Bounds from closed walks for the Hubbard model on a two-dimensional net with hexagons and four sites per cell at n = 1

Spin-½ electrons move on an infinite two-dimensional lattice with sites A, B, C and D in each cell. Each cell's bonds, with the far end's cell offset in brackets, are of four types:
  α: B–C, with t = 1
  β: C–D, C–D(1,1), with t = 1
  γ: C–C(1,0), with t = 1
  δ: A–B, B–A(1,1), with t = 0.5
Coordination numbers are 2 for A and D, 3 for B, and 5 for C.

  H = −Σ_bonds t T_ij + Σ_sites U d_i,

with T_ij = Σ_σ (c†_iσ c_jσ + h.c.), n_i = n_i↑ + n_i↓ and d_i = n_i↑ n_i↓. Here U = 2. There is n = 1 electron per site, and e is the ground-state energy per site. What do closed walks prove about e and ⟨d⟩?

Bounds are rounded outwards (lower ones down, upper ones up). Gaps come from the printed bounds, as does the percentage after “at least”, which is rounded down.

The Langer–Mattis bound. The lattice is bipartite, so averaging over particle–hole conjugation makes every ⟨n_iσ⟩ = ½. Then b_iσ = (2n_i,−σ − 1)c_iσ has {b, b†} = 1 and ⟨{c, b†}⟩ = 0, so c and b obey Pauli's principle as two orbitals would. Since d = (c†b + b†c)/4 + n_σ/2, H is quadratic in them apart from U/4 per site, and a level ε of the hopping matrix gives the block [[ε, 0.25], [0.25, 0]] for each spin. Filling the negative levels gives
  e ≥ 0.5 − avg √(ε² + 0.25),
where avg is the mean over that matrix's spectrum. The Fermi sea in a staggered magnetic field ±Δ has ⟨d_i⟩ = ¼ − m_i², m_i being its staggered shift of ⟨n_i↑⟩. With |U|m² ≥ 2Δm − Δ²/|U|,
  e ≤ 0.5 + Δ²/2 − avg √(ε² + Δ²).

At wave vector k the levels solve ε⁴ + (2 cos k₁)ε³ − (3.5 + 2.5 cos(k₁ + k₂))ε² − (cos k₁ + 0.5 cos k₂ + 0.5 cos(2k₁ + k₂))ε + 1.5 + 2 cos(k₁ + k₂) + 0.5 cos(2k₁ + 2k₂) = 0. Let w count the walks of j steps to each site, weighted by the product of their t. Then Σw², averaged over the start, is M_2j = avg ε^2j.
  From A, by j:
    1: 0.5 on B(−1,−1), B. Σw² = 0.5.
    2: 0.5 on C(−1,−1), A, C; 0.25 on A(−1,−1), A(1,1). Σw² = 0.875.
    3: 1 on D; 0.875 on B(−1,−1), B; 0.5 on C(−2,−1), D(−1,−1), C(−1,0), C(0,−1), C(1,0), D(1,1); 0.125 on B(−2,−2), B(1,1). Σw² = 4.0625.
    4: 3.375 on C(−1,−1), C; 1 on D(−1,0), D(1,0); 0.875 on A; 0.625 on C(−2,−2), C(1,1); 0.5 on 14 sites; 0.0625 on A(−2,−2), A(2,2). Σw² = 3819/128.
  From B, by j:
    1: 1 on C; 0.5 on A, A(1,1). Σw² = 1.5.
    2: 1.5 on B; 1 on C(−1,0), D, C(1,0), D(1,1); 0.25 on B(−1,−1), B(1,1). Σw² = 6.375.
    3: 5.5 on C; 1.25 on C(−1,−1), C(1,1); 1 on C(−2,0), B(−1,0), D(−1,0), D(0,1), B(1,0), D(1,0), C(2,0), D(2,1); 0.875 on A, A(1,1); 0.125 on A(−1,−1), A(2,2). Σw² = 42.9375.
    4: 9.5 on C(−1,0), C(1,0); 6.75 on D, D(1,1); 6.375 on B; 2.25 on 4 sites; 1.75 on B(−1,−1), B(1,1); 1.25 on D(−1,−1), D(2,2); 1 on 8 sites; 0.5 on 4 sites; 0.0625 on B(−2,−2), B(2,2). Σw² = 44899/128.
  From C, by j:
    1: 1 on C(−1,0), B, D, C(1,0), D(1,1). Σw² = 5.
    2: 5 on C; 1 on C(−2,0), C(−1,−1), B(−1,0), D(−1,0), D(0,1), B(1,0), D(1,0), C(1,1), C(2,0), D(2,1); 0.5 on A, A(1,1). Σw² = 35.5.
    3: 9 on C(−1,0), C(1,0); 6 on D, D(1,1); 5.5 on B; 2 on 4 sites; 1.25 on B(−1,−1), B(1,1); 1 on 10 sites; 0.5 on 4 sites. Σw² = 294.375.
  From D, by j:
    1: 1 on C(−1,−1), C. Σw² = 2.
    2: 2 on D; 1 on C(−2,−1), B(−1,−1), D(−1,−1), C(−1,0), C(0,−1), B, C(1,0), D(1,1). Σw² = 12.
    3: 6 on C(−1,−1), C; 2 on D(−1,0), D(1,0); 1 on C(−3,−1), C(−2,−2), B(−2,−1), D(−2,−1), C(−2,0), B(−1,0), B(0,−1), D(0,−1), A, D(0,1), C(1,−1), B(1,0), C(1,1), C(2,0), D(2,1); 0.5 on A(−1,−1), A(1,1). Σw² = 95.5.
    4: 12 on D; 11 on 4 sites; 7 on D(−1,−1), D(1,1); 6.75 on B(−1,−1), B; 2 on 6 sites; 1.25 on B(−2,−2), B(1,1); 1 on 16 sites; 0.5 on 4 sites. Σw² = 861.25.
Carried on to j = 6, this gives M_2 = (0.5 + 1.5 + 5 + 2)/4 = 2.25, M_4 = (0.875 + 6.375 + 35.5 + 12)/4 = 13.6875, M_6 = (4.0625 + 42.9375 + 294.375 + 95.5)/4 = 109.21875, M_8 ≈ 977.89, M_10 ≈ 9347.4 and M_12 ≈ 93222. Numbers marked ≈ are rounded from exact fractions, which the later steps use.

In x = ε², the square root has negative even derivatives and positive odd ones. So Gauss's quadrature overestimates its mean, and Radau's, with an extra node at x = 0, underestimates it.
  One Gauss node, at M_2: e ≥ 0.5 − √(2.25 + 0.25) ≥ −1.0812.
  One Radau node, at M_4/M_2 = 73/12 with weight M_2²/M_4 = 27/73, and Δ = 0.7: 0.5 + 0.245 − (46/73) × 0.7 − (27/73)√(73/12 + 0.49) gives e ≤ −0.6443.
More nodes are zeros of the orthogonal polynomials P_(j+1) = εP_j − a_j P_(j−1), with a_j = 2.25, 23/6, 1661/552, 912601/305624, ≈3.3486, ≈2.7014. An equation with ≈ has rounded coefficients, and the nodes solve the exact one. Each sum is of weight × square root, and its bound is certified from unrounded values.
  Gauss, to M_6: 736x² − 6692x + 4983 = 0 at 0.81826 and 8.27413; 0.80797 × 1.03357 + 0.19203 × 2.91961 ≈ 1.39575, so e ≥ −0.8958.
  Radau, to M_8, Δ = 0.64: x² − 12.078x + 24.935 ≈ 0 at 2.64264 and 9.43578; 0.45904 × 0.64000 + 0.42018 × 1.74707 + 0.12078 × 3.13773 ≈ 1.40684, so e ≤ −0.7020.
  Gauss, to M_10: x³ − 15.427x² + 55.382x − 22.671 ≈ 0 at 0.46869, 4.72840 and 10.22989; 0.68308 × 0.84776 + 0.23852 × 2.23123 + 0.07840 × 3.23727 ≈ 1.36508, so e ≥ −0.8651.
  Radau, to M_12, Δ = 0.58: x³ − 18.128x² + 88.01x − 90.031 ≈ 0 at 1.39085, 6.06544 and 10.67206; 0.34345 × 0.58000 + 0.42703 × 1.31425 + 0.17223 × 2.53019 + 0.05729 × 3.31790 ≈ 1.38628, so e ≤ −0.7180.
Walks of 16 steps give −0.8569 ≤ e ≤ −0.7234, and of 24 steps give −0.8526 ≤ e ≤ −0.7260, and of 32 steps give −0.8516 ≤ e ≤ −0.7263, in <0.1 s. By Radau's rule the lower formula is at most −0.8512.

Anderson's bound instead spreads one cell of H − μN over equivalent terms of an operator h on the sites A00 B00 C00 D00 C10 D11, numbered from 1, and takes its lowest level over all particle numbers. Sites are named by position, so B10 is site B of cell (1,0). The best weights, at μ = 1, round to
  h = −T_23 − 2(T_34 + T_36)/2 − T_35 − T_12 + 2 d_1 + 2 d_2 + 2.45 d_3 − 0.45 d_5 + 2(d_4 + d_6)/2 − n_1 − n_2 − 1.23 n_3 + 0.23 n_5 − (n_4 + n_6)/2.
With 0, 1, 2, … electrons the lowest levels are about 0.00, −3.00, −5.49, −6.94, −7.97, −8.302, −8.298, −8.295, −7.96, −6.93, −5.48, −3.00, 0.00. The proved minimum gives e ≥ [−8.3021 + 1 × 4]/4 ≥ −1.0756. A separate certificate, not shown, has less rounded coefficients, and its own minimum over all particle numbers gives −1.0746.
Below, U varies, and the best bounds' gap is relative to |upper bound|.
U | Langer–Mattis | cluster | upper bound | gap
0.5 | −1.0866 | −1.3453 | −1.0547 | 3.0%
1 | −0.9944 | −1.2459 | −0.9365 | 6.2%
2 | −0.8516 | −1.0746 | −0.7263 | 17%
4 | −0.6588 | −0.8190 | −0.4726 | 39%
8 | −0.4443 | −0.5188 | −0.2661 | 67%
The cluster is better in no row. At large U the two formulas tend to −4.5/|U| and −2.25/|U|.

At U = 2, a Hartree–Fock state in a doubled cell (local spins up to 0.38, hardly any net spin) improves the upper bound to −0.7410, so at least 11% of the gap between the two 32-step bounds lies on the upper side. Thus −0.8516 ≤ e ≤ −0.7410. The lower bound comes from walks of 32 steps, by a separate certificate that is not shown. Since e is concave in U with slope ⟨d⟩, the chord to U = 8 gives ⟨d⟩ ≥ (−0.4443 + 0.7410)/6 ≥ 0.049, and that to U = 0 gives ⟨d⟩ ≤ (−0.7410 + 1.1996)/2 ≤ 0.230. The bound −1.1996 at U = 0 is from the same Gauss rule. Uncertified, the lower formula's slope is 0.122, and the best trial state has 0.172.